Enclosing the natural occupation numbers of H₂SiOH⁺

H₂SiOH⁺ has a symmetric H₂Si–O unit in the yz plane, with z pointing from Si to O, and H′ turned about z by τ from the +y side. It has Si–H = 1.47 Å, Si–O = 1.59 Å, O–H′ = 0.97 Å, ∠HSiO = 117°, ∠SiOH′ = 131° and τ = 0°. Ĥ is the Coulomb Hamiltonian of 8 electrons (16 more are frozen) in 8 orbitals: 8a′² 9a′² 2a″² 10a′² of Hartree–Fock (RHF) in cc-pVDZ, and the lowest 4 of the 5 virtual combinations closest to the STO-3G space. Its rounded integrals define a finite-basis problem, not the continuum one. Energies are in mEh, with totals counted from E(RHF) = −365.277 Eh. The Fock levels are 8a′ −899 (36% on Si), 9a′ −826 (51% on O), 2a″ −788 (90% on O), 10a′ −746 (49% on H), 3a″ −108 (90% on Si), 11a′ 53, 12a′ 190 (53% on Si) and 13a′ 294 (56% on Si). Percentages are uncertified weights of orbitals on sets of like atoms and, below, of vectors in excitations i → a of the RHF determinant (only the largest are listed).

ψ is the lowest of 924 ¹A′ states (in Cs), and n₁ ≥ … ≥ n₈ are the eigenvalues of its spin-summed one-electron density matrix. Given sharp floors L under its energy and β under the next level, bound them from the energies E and occupations of trial states φ: configuration interaction truncated by excitation rank. Bounds are rounded outwards. Widths are taken from the printed bounds; other table entries, intermediate steps and diagnostics use unrounded values.

As an exception, sums of occupations come from their rounded bounds. The margin (±) from Weyl's inequality is rounded up.

The second ¹A′ level (83% 2a″ → 3a″), rounded down, is β = 330. A verified Cholesky factorization of Ĥ − β plus a rank-one term proves that only ψ lies below it (this step needs the whole matrix, and is not timed below). A converged Temple bound gives L ≈ −34.241. By Eckart, the angle between φ and ψ has sin²θ ≤ (E − L)/(β − L). Half of any orbital's occupation is a probability, sin²α, and no measurement separates two states by more than their angle, so α moves by at most θ. By min–max this holds for each n_k.

CISD lies 1.3989 above L, so θ ≤ arcsin √(1.3989/364.241) ≈ 0.06202. Its n₅ = 0.0237 has α = 0.1091, so ψ's lies between 2 sin²(0.1091 − θ) and 2 sin²(0.1091 + θ), in [0.004, 0.058]. Its n₄ = 1.9783 has α = 1.4665, so ψ's lies between 2 sin²(1.4665 − θ) and 2 sin²(1.4665 + θ), in [1.945, 1.997]. Weyl's inequality with the trace distance gives only n₅ = 0.0237 ± 0.124, which does not even prove it positive. The last column divides by the uncertified true n₅ = 0.0257.
φ | dimension | ms to find φ | E − L | θ ≤ | true θ (uncertified) | n₄ of φ | of ψ | n₅ of φ | of ψ | width/n₅
RHF | 1 | <0.1 | 34.2 | 0.312 | 0.18 | 2 | [1.811, 2] | 0 | [0, 0.189] | 7.4
CISD | 87 | 0.4 | 1.40 | 0.0621 | 0.028 | 1.9783 | [1.945, 1.997] | 0.0237 | [0.004, 0.058] | 2.1
CISDT | 299 | 3 | 0.503 | 0.0372 | 0.015 | 1.9776 | [1.959, 1.991] | 0.0246 | [0.010, 0.044] | 1.3
CISDTQ | 625 | 14 | 0.0159 | 0.00662 | 0.0022 | 1.9766 | [1.9737, 1.9794] | 0.0256 | [0.0227, 0.0287] | 0.23
CISDTQ5 | 837 | 36 | 0.00134 | 0.00192 | 0.00060 | 1.9766 | [1.9757, 1.9775] | 0.0257 | [0.0248, 0.0266] | 0.070

With CISDTQ5's θ ≤ 0.00192:
occupation | φ's natural orbital | in φ | α | in ψ
n₁ | 50% 8a′ | 1.9958 | 1.5252 | [1.99548, 1.99619]
n₂ | 100% 2a″ | 1.9864 | 1.4883 | [1.9857, 1.9871]
n₃ | 49% 9a′ | 1.9829 | 1.4783 | [1.9822, 1.9837]
n₄ | 81% 10a′ | 1.9766 | 1.4624 | [1.9757, 1.9775]
n₅ | 91% 11a′ | 0.0257 | 0.1135 | [0.0248, 0.0266]
n₆ | 100% 3a″ | 0.0144 | 0.0848 | [0.0137, 0.0151]
n₇ | 95% 13a′ | 0.0125 | 0.0791 | [0.0119, 0.0132]
n₈ | 87% 12a′ | 0.0057 | 0.0532 | [0.00526, 0.00608]

The weak occupations, from n₅ on, add up to [0.0556, 0.0610], while 8 less the others gives [0.0555, 0.0610]. Between 0.02 and 1.98, a common rule for choosing active orbitals, lie n₄ to n₅, and provably no others. Lowering L by 0.1 would widen n₅ to [0.018, 0.034], by 1 to [0.007, 0.055] and by 10 to [0, 0.151].

Varying Si–O, with new orbitals, CISDTQ5 gives:
Si–O | E − L | β − L | θ ≤ | n₄ of φ | of ψ | n₅ of φ | of ψ
1.40 Å | 0.00122 | 459 | 0.00164 | 1.9779 (10a′) | [1.9772, 1.9786] | 0.0254 (11a′) | [0.0246, 0.0262]
1.59 Å | 0.00134 | 364 | 0.00192 | 1.9766 (10a′) | [1.9757, 1.9775] | 0.0257 (11a′) | [0.0248, 0.0266]
1.90 Å | 0.000450 | 236 | 0.00139 | 1.9664 (10a′) | [1.9656, 1.9671] | 0.0362 (11a′) | [0.0354, 0.0370]
2.10 Å | 0.000214 | 173 | 0.00112 | 1.9310 (10a′) | [1.9302, 1.9319] | 0.0710 (11a′) | [0.0701, 0.0719]
2.50 Å | 6.70×10⁻⁵ | 107 | 0.000794 | 1.7496 (10a′) | [1.7485, 1.7507] | 0.2516 (11a′) | [0.2504, 0.2527]